When does a star of 3 + 1 + 30 relativistic bosons with masses 1, 2 and 3 collapse?

In the 3D continuum, H = Σ √(pᵢ² + mᵢ²) − GΣ mᵢmⱼ/rᵢⱼ, with ħ = c = 1. The bosons are 3 of mass 1 (A), 1 of mass 2 (B) and 30 of mass 3 (C). Bound G*, the coupling beyond which H has no lower bound.

Final and intermediate bounds are rounded outwards (lower ones down, upper ones up), with each t rounded up. Gaps come from the printed bounds.

1. Sharing out the pairs. By Kato's inequality, √(p² + m²) ≥ |p| ≥ 2/(πr) about any point. Split each pair's attraction between its two ends, and call a particle's total its load. Then H ≥ 0 if G times every load is at most 2/π. In units of G, the strengths total 3 for AA, 3915 for CC, 6 for AB, 270 for AC and 180 for BC.
Split evenly, each A carries (3 + 0.5·6 + 0.5·270)/3 = 47, B carries (0.5·6 + 0.5·180) = 93 and C carries (3915 + 0.5·270 + 0.5·180)/30 = 138. So G* ≥ 2/(π·138) ≥ 0.004613.
If A takes all of AB, A takes all of AC and B takes 0.73 of BC, each A carries (3 + 6 + 270)/3 = 93, B carries (0.73·180) = 131.4 and C carries (3915 + 0.27·180)/30 ≤ 132.2. So G* ≥ 2/(π·132.2) ≥ 0.004815.

2. A collapsing state. √(p² + m²) ≤ |p| + m, and e^(−ar) has ⟨|p|⟩ = 8a/(3π). Clouds from e^(−ar) and e^(−br) have ⟨1/r₁₂⟩ = ab(a² + 3ab + b²)/(a + b)³, which is 5a/8 at a = b. Put A in e^(−λr), B in e^(−3λr) and C in e^(−4λr). The kinetic energy is at most the rest mass plus 1008λ/(3π). The attraction is Gλ times 3·5·1/8 + 3915·5·4/8 + 6·3·(1² + 3·3 + 3²)/4³ + 270·4·(1² + 3·4 + 4²)/5³ + 180·3·4·(3² + 3·3·4 + 4²)/7³ ≥ 10429. If that wins, ⟨H⟩ → −∞ as λ grows, so G* ≤ 1008/(3π·10429) ≤ 0.010256.

Result: 0.004815 ≤ G* ≤ 0.010256. Relative to the upper bound, 0.010256, the gaps are 55.0% (even split) and 53.1% (tuned split).

Below collapse, use √(p² + m²) ≥ t|p| + m√(1 − t²) with t ≥ πG·load/2, so that t|p| cancels each load. From above, ⟨√(p² + m²)⟩ ≤ √(⟨p²⟩ + m²). At G = 0.003, t = 0.439, 0.620, 0.623 puts the lowest energy above 3·√(1 − 0.439²) + 2·√(1 − 0.620²) + 90·√(1 − 0.623²) ≥ 74.66. Step 2's state at λ = 0.19 puts it below 3·√(0.19² + 1²) + √(0.57² + 2²) + 30·√(0.76² + 3²) − 0.003·0.19·10429 ≤ 92.04, against the rest mass 95.

Second case. The bosons are 3 of mass 1 (A), 1 of mass 6 (B) and 30 of mass 10 (C).

1. Sharing out the pairs. In units of G, the strengths total 3 for AA, 43500 for CC, 18 for AB, 900 for AC and 1800 for BC.
Split evenly, each A carries (3 + 0.5·18 + 0.5·900)/3 = 154, B carries (0.5·18 + 0.5·1800) = 909 and C carries (43500 + 0.5·900 + 0.5·1800)/30 = 1495. So G* ≥ 2/(π·1495) ≥ 0.0004258.
If A takes all of AB, A takes all of AC and B takes 0.81 of BC, each A carries (3 + 18 + 900)/3 = 307, B carries (0.81·1800) = 1458 and C carries (43500 + 0.19·1800)/30 ≤ 1462. So G* ≥ 2/(π·1462) ≥ 0.0004354.

2. A collapsing state. Put A in a state so wide that only its rest mass counts, B in e^(−λr) and C in e^(−2λr). The kinetic energy is at most the rest mass plus 488λ/(3π). The attraction is Gλ times 43500·5·2/8 + 1800·2·(1² + 3·2 + 2²)/3³ ≥ 55841. If that wins, ⟨H⟩ → −∞ as λ grows, so G* ≤ 488/(3π·55841) ≤ 0.0009273.

Result: 0.0004354 ≤ G* ≤ 0.0009273. Relative to the upper bound, 0.0009273, the gaps are 54.1% (even split) and 53.0% (tuned split).

At G = 0.0003, t = 0.145, 0.688, 0.689 puts the lowest energy above 3·√(1 − 0.145²) + 6·√(1 − 0.688²) + 300·√(1 − 0.689²) ≥ 224.7. Step 2's state at λ = 1.4 puts it below 3 + √(1.4² + 6²) + 30·√(2.8² + 10²) − 0.0003·1.4·55841 ≤ 297.3, against the rest mass 309.

Third case. The bosons are 3 of mass 2 (A), 1 of mass 3 (B) and 30 of mass 6 (C).

1. Sharing out the pairs. In units of G, the strengths total 12 for AA, 15660 for CC, 18 for AB, 1080 for AC and 540 for BC.
Split evenly, each A carries (12 + 0.5·18 + 0.5·1080)/3 = 187, B carries (0.5·18 + 0.5·540) = 279 and C carries (15660 + 0.5·1080 + 0.5·540)/30 = 549. So G* ≥ 2/(π·549) ≥ 0.001159.
If A takes all of AB, A takes all of AC and B takes 0.97 of BC, each A carries (12 + 18 + 1080)/3 = 370, B carries (0.97·540) = 523.8 and C carries (15660 + 0.03·540)/30 ≤ 522.6. So G* ≥ 2/(π·523.8) ≥ 0.001215.

2. A collapsing state. Put A in e^(−λr), B in e^(−2λr) and C in e^(−4λr). The kinetic energy is at most the rest mass plus 1000λ/(3π). The attraction is Gλ times 12·5·1/8 + 15660·5·4/8 + 18·2·(1² + 3·2 + 2²)/3³ + 1080·4·(1² + 3·4 + 4²)/5³ + 540·2·4·(2² + 3·2·4 + 4²)/6³ ≥ 41054. If that wins, ⟨H⟩ → −∞ as λ grows, so G* ≤ 1000/(3π·41054) ≤ 0.002585.

Result: 0.001215 ≤ G* ≤ 0.002585. Relative to the upper bound, 0.002585, the gaps are 55.2% (even split) and 53.0% (tuned split).

At G = 0.0009, t = 0.524, 0.741, 0.739 puts the lowest energy above 6·√(1 − 0.524²) + 3·√(1 − 0.741²) + 180·√(1 − 0.739²) ≥ 128.39. Step 2's state at λ = 0.47 puts it below 3·√(0.47² + 2²) + √(0.94² + 3²) + 30·√(1.88² + 6²) − 0.0009·0.47·41054 ≤ 180.58, against the rest mass 189.